Nucleation of superconductivity at a surface in a uniform magnetic field

The linearized Ginzburg–Landau operator H = −∂²/∂x² + (−i∂/∂y − A(x))² + V(x) acts in the continuum half-plane, with ∂ψ/∂x = 0 at x = 0. The field B = A′ is 1 for 0 < x < 2 and 1 for x > 2, and A(0) = 0. V is −0.5 for 0 < x < 2, and otherwise 0. Enclose E, the bottom of the spectrum.

Bounds are rounded outwards (lower ones down, upper ones up), and the least values of G and the parabolas' minima are rounded down. Gaps come from the printed numbers.

Here A = x and x in turn. For ψ = e^(iky)f(x), the potential for f is (A − k)² + V, with lowest level E(k).

From above, take f = 45 − 8x − 4x² on 0 < x < 2.5, and 0 elsewhere.
x | ∫f² | ∫f′² | ∫Af² | ∫A²f²
0 to 2 | 32686/15 | 1664/3 | 22894/15 | 168088/105
2 to 2.5 | 439/15 | 1016/3 | 2491/40 | 18591/140
The best k is ⟨A⟩ ≈ 0.7193, with energy 0.4045 + 0.7850 − 0.5174 − 0.4934 (the last from V), so E ≤ 0.179.

At k = 0.7, for any continuous F, expanding ∫(f′ + Ff)² ≥ 0 bounds E(k) by the least of G = F′ − F² + (A − 0.7)² + V.
x | F | G | least
0 to 0.25 | 0.32x | 0.31 − 1.4x + 0.8976x² | 0.016
0.25 to 0.5 | −0.05 + 0.52x | 0.5075 − 1.348x + 0.7296x² | 0.015
0.5 to 0.75 | −0.11 + 0.64x | 0.6179 − 1.2592x + 0.5904x² | 0.005
0.75 to 1 | −0.17 + 0.72x | 0.6811 − 1.1552x + 0.4816x² | 0.007
1 to 1.25 | −0.21 + 0.76x | 0.7059 − 1.0808x + 0.4224x² | 0.014
1.25 to 1.5 | −0.21 + 0.76x | 0.7059 − 1.0808x + 0.4224x² | 0.014
1.5 to 1.75 | −0.21 + 0.76x | 0.7059 − 1.0808x + 0.4224x² | 0.035
1.75 to 2 | −0.07 + 0.68x | 0.6651 − 1.3048x + 0.5376x² | 0.028
above 2 | −0.71 + x | 0.9859 + 0.02x | 1.025
The boundary term has the right sign, as F(0) = 0 ≥ 0, so E(0.7) ≥ 0.005, against an uncertified estimate of 0.103.

Outside −2.5 ≤ k ≤ 4.5, |A − k| ≥ 2.5 for 0 ≤ x ≤ 2. Any zero of A − k then has 2.5 magnetic lengths of uniform field on each side. Cut out with Neumann ends, that oscillator starts above 0.98|B|, and the potential is higher everywhere else, so E(k) ≥ 0.98. In between, E(k) − k² is a minimum of functions linear in k, so it's concave and lies above its chords. Fine step potentials bound E(k) at each node:
k | E(k) ≥ | parabola below E back to the last node (rounded) | its minimum
−2.5 | 8.965 | – | –
0.3 | 0.238 | k² − 0.9168k + 0.4230 | 0.238 at 0.3
0.7 | 0.103 | k² − 1.3375k + 0.5493 | 0.102 at 0.67
0.79 | 0.103 | k² − 1.4900k + 0.6560 | 0.100 at 0.745
1 | 0.140 | k² − 1.6138k + 0.7538 | 0.102 at 0.81
1.2 | 0.215 | k² − 1.8250k + 0.9650 | 0.140 at 1
2 | 0.658 | k² − 2.6463k + 1.9505 | 0.199 at 1.32
3.2 | 0.974 | k² − 4.9367k + 6.5313 | 0.438 at 2.47
4.5 | 0.999 | k² − 7.6808k + 15.3125 | 0.563 at 3.84
The weakest stretch, 0.7 to 0.79, gives E ≥ 0.100.

Finite elements at k = 0.745 give E ≤ 0.101810. Adding nodes where the bound is weakest, with each E(k) bounded to five places:
nodes | weakest k | lower | gap/max abs(B) | seconds
2 | 1.57 | −7.6 | 7.7 | 0.5
4 | 3.18 | −0.74 | 0.84 | 0.9
7 | 1.24 | 0.082 | 0.020 | 1
11 | 0.74 | 0.101745 | 6.5e-5 | 2
With 11 nodes, the parabolas stay above the unrounded upper bound outside [0.7, 0.79], so any minimizing k lies there.

At k = 0.745, ⟨x⟩ ≈ 0.75, ⟨(A − k)²⟩ ≈ 0.277 and E″ ≈ 1.3, and the regions hold 0.9791 and 0.0209 of the state (uncertified). The band dips at least 0.898 below the bulk Landau level 1. The commutator bound H ≥ B + V ≥ 0.5 is false here, as it omits a boundary term.